Onsager's bound for 75 ions in an anisotropic harmonic trap

75 classical point ions move in three dimensions: 50 of kind A (charge q = 1) and 25 of kind B (charge q = 2). A pair at distance r has the energy qq′/r, and the trap gives each particle q(x² + 2y² + 4z²)/2. Enclose the lowest energy E₀.

Bounds are rounded outwards (lower ones down, upper ones up), and the balanced spring constants down. Gaps come from the printed bounds.

Onsager's idea is to smear each charge over a ball of radius a. By Newton's theorem that can only lower the repulsions, and it adds the self-energy 3q²/(5a). The result is a charged fluid, whose energy is convex in its density, so it can't lie below the fluid's equilibrium.

The fluid. A uniform ellipsoid with charge Q = 100 cancels the trap if its semi-axes have the product 3Q/7 = 300/7 and its depolarizing factors are 1/7, 2/7 and 4/7. The semi-axes X, Y, Z = 6.12286, 3.62511, 1.93085 balance spring constants of 0.99999, 1.99999, 3.99999, just below the true ones, which keeps the bound valid. Its energy is 0.9Q² R_F(X², Y², Z²) = 9000 × 0.2622826 ≈ 2360.543, with Carlson's elliptic integral.

Smearing also raises a particle's trap energy by (7/10)qa². The two costs are least at a³ = (3/7)q, when the ball has the fluid's density, and then total 0.9q²/a. The table uses the unrounded a.
kind | a | cost each | cost in all
A | 0.7539 | 1.19372 | 59.686
B | 0.9499 | 3.78982 | 94.746
Subtracting 154.432 gives E₀ ≥ 2206.11.

The best of 300 numerical descents gives 2206.11 ≤ E₀ ≤ 2208.32. Smearing adds 14.71 to each of its second moments Σqx², which the table compares with the fluid's.
axis | fluid's edge | farthest particle | fluid's moment | crystal's | smeared crystal's
x | 6.12 | 5.54 | 749.8 | 733.9 | 748.6
y | 3.63 | 2.99 | 262.8 | 248.2 | 262.9
z | 1.93 | 1.40 | 74.56 | 60.48 | 75.19

Overlapping balls account for 13.9% of the gap (uncertified, from unrounded values): 96 AA pairs within 1.51, the closest at 1.14 (3.7%); 139 AB pairs within 1.70, the closest at 1.33 (8.1%) and 32 BB pairs within 1.90, the closest at 1.54 (2.1%). The rest is the smeared crystal's energy above the fluid's. Relative to the correlation energy, 152.2, by which the crystal undercuts the 2360.543 of the fluid, the gap is 1.5%. Other shapes, each at its best size, do no better:
smearing | lower bound | gap
hollow spheres | 2198.40 | 6.5%
Gaussian clouds | 2200.87 | 4.9%
balls of one radius, 0.863 | 2204.12 | 2.8%

By the virial theorem the trap holds a third of E₀, so in any ground state its energy is between 735.37 and 736.11.